Handy–Bessis bounds for a superconducting island with Josephson energy −20 cos φ + 0.6 cos 2φ − 3 sin 3φ

A superconducting island has H = 4n² + V in units of its charging energy e²/2C, with V = −20 cos φ + 0.6 cos 2φ − 3 sin 3φ. The phase φ has period 2π, and n = −i d/dφ counts Cooper pairs, with no cut-off. V has a local minimum of −21.0 at φ ≈ 0.309; a local maximum of 22.0 at φ ≈ −2.87. Bound the lowest level, E₀.

Bounds, including derived ones, are rounded outwards (lower ones down, upper ones up). Widths come from the printed numbers.

The lowest state has no node, so cₜ = ∫ψ cos tφ dφ and sₜ = ∫ψ sin tφ dφ are the moments of a positive measure. For a test function h, (H − E)h = R with
  R = −4h″ + (−20 cos φ + 0.6 cos 2φ − 3 sin 3φ − E)h.
At E = E₀, ∫Rψ dφ = 0. Taking h = cos tφ and sin tφ gives
  0.3cₜ₊₂ − 10cₜ₊₁ + [4t² − E]cₜ − 10cₜ₋₁ + 0.3cₜ₋₂ − 1.5sₜ₊₃ + 1.5sₜ₋₃ = 0
  1.5cₜ₊₃ − 1.5cₜ₋₃ + 0.3sₜ₊₂ − 10sₜ₊₁ + [4t² − E]sₜ − 10sₜ₋₁ + 0.3sₜ₋₂ = 0
With c₀ = 1, in terms of E, c₁, s₁, c₂, s₂ and c₃,
  s₃ = (−5E − 100c₁ + 3c₂)/15
  c₄ = (5E + 100c₁ − 185s₁ + 50Es₁ + 72c₂ + 500s₂)/75
  s₄ = (−100 + 43c₁ − 10Ec₁ − 100c₂ − 15s₂ + 3c₃)/15
  c₅ = (300 − 500E − 9904c₁ + 30Ec₁ + 1500s₁ + 600c₂ − 2355s₂ + 150Es₂ − 9c₃)/225
  s₅ = (75 + 5E − 2400c₁ − 560s₁ + 50Es₁ + 4072c₂ − 250Ec₂ + 500s₂ − 2500c₃)/375

Their Toeplitz matrix must be positive. Where that fails, some h has R > 0, which the integral above forbids at E₀. At E = −15,
  h = 69 + 40 cos φ + 17 sin φ + 30 cos 2φ + cos 3φ + 10 sin 3φ
  h″ = −40 cos φ − 17 sin φ − 120 cos 2φ − 9 cos 3φ − 90 sin 3φ
  R = 629 − 907.7 cos φ + 275.9 sin φ + 535.9 cos 2φ − 330 sin 2φ − 237 cos 3φ + 308.1 sin 3φ + 24.5 cos 4φ − 160 sin 4φ + 0.3 cos 5φ − 42 sin 5φ + 15 cos 6φ − 1.5 sin 6φ
R is positive, with minimum 4.7 at φ ≈ 0.262. As h > 0 too, the local energy E + R/h exceeds E, and E₀ > −15 (Barta).
At E = −12,
  h = −11 − 27 cos φ − 10 cos 2φ − cos 3φ − 3 sin 3φ
  h″ = 27 cos φ + 40 cos 2φ + 9 cos 3φ + 27 sin 3φ
  R = 139.5 − 120.4 cos φ + 14.1 sin φ − 6.6 cos 2φ + 70.5 sin 2φ + 43.9 cos 3φ − 111 sin 3φ + 7 cos 4φ + 70.5 sin 4φ − 0.3 cos 5φ + 14.1 sin 5φ − 4.5 cos 6φ + 1.5 sin 6φ
R is positive, with minimum 2.5 at φ ≈ 0.865. Here h changes sign at φ ≈ −1.75 and 1.50. Kept only where h < 0, so that hR < 0, the test function is a trial state of energy below E, so E₀ < −12.
The table has the best bounds found as more moments are used, each with an exactly checked h. Diagonalization guides the search for E. The interval's width is relative to the first excitation energy, E₁ − E₀ ≈ 11.3.

moments up to | matrix size | E₀ | width | seconds
harmonic 4 | 5 | [−19.1, −0.5] | 1.6 | 0.04
harmonic 6 | 7 | [−14.9, −12.4] | 0.22 | 0.05
harmonic 8 | 9 | [−13.91, −13.73] | 0.016 | 0.08
harmonic 10 | 11 | [−13.8246, −13.8154] | 8.1×10⁻⁴ | 0.1
harmonic 12 | 13 | [−13.82021, −13.81990] | 2.7×10⁻⁵ | 0.2
harmonic 14 | 15 | [−13.8200599, −13.8200524] | 6.6×10⁻⁷ | 0.2
harmonic 16 | 17 | [−13.8200563, −13.8200560] | 2.7×10⁻⁸ | 0.3

Let E* be the lowest level for V = −10 cos φ + 0.6 cos 2φ − 3 sin 3φ. With test functions h,
  R = −4h″ + (−10 cos φ + 0.6 cos 2φ − 3 sin 3φ − E)h
  0.3cₜ₊₂ − 5cₜ₊₁ + [4t² − E]cₜ − 5cₜ₋₁ + 0.3cₜ₋₂ − 1.5sₜ₊₃ + 1.5sₜ₋₃ = 0
  1.5cₜ₊₃ − 1.5cₜ₋₃ + 0.3sₜ₊₂ − 5sₜ₊₁ + [4t² − E]sₜ − 5sₜ₋₁ + 0.3sₜ₋₂ = 0
  s₃ = (−5E − 50c₁ + 3c₂)/15
  c₄ = (5E + 50c₁ − 185s₁ + 50Es₁ + 72c₂ + 250s₂)/75
  s₄ = (−50 + 43c₁ − 10Ec₁ − 50c₂ − 15s₂ + 3c₃)/15
At E = −7,
  h = 1040 + 800 cos φ + 100 sin φ + 200 cos 2φ + 100 sin 2φ + cos 3φ + 100 sin 3φ
  h″ = −800 cos φ − 100 sin φ − 800 cos 2φ − 400 sin 2φ − 9 cos 3φ − 900 sin 3φ
  R = 3190 − 2509.7 cos φ + 300 sin φ + 1069 cos 2φ + 100 sin 2φ − 717 cos 3φ + 710 sin 3φ + 205 cos 4φ − 1670 sin 4φ + 150.3 cos 5φ − 270 sin 5φ + 150 cos 6φ − 1.5 sin 6φ
R is positive, with minimum 94 at φ ≈ 0.361. Also h > 0, so E* > −7.
At E = −4,
  h = −270 − 500 cos φ − 100 cos 2φ − 20 sin 2φ − cos 3φ − 40 sin 3φ
  h″ = 500 cos φ + 400 cos 2φ + 80 sin 2φ + 9 cos 3φ + 360 sin 3φ
  R = 1450 − 920.3 cos φ + 238 sin φ + 343 cos 2φ + 550 sin 2φ + 310 cos 3φ − 690 sin 3φ − 25 cos 4φ + 944 sin 4φ − 30.3 cos 5φ + 138 sin 5φ − 60 cos 6φ + 1.5 sin 6φ
R is positive, with minimum 55 at φ ≈ −1.63. Here h changes sign at φ ≈ −2.06 and 1.89, so E* < −4.
Moments up to harmonic 16 put E* in [−5.7557907, −5.7557905], and E* − E₀ in [8.0642653, 8.0642658].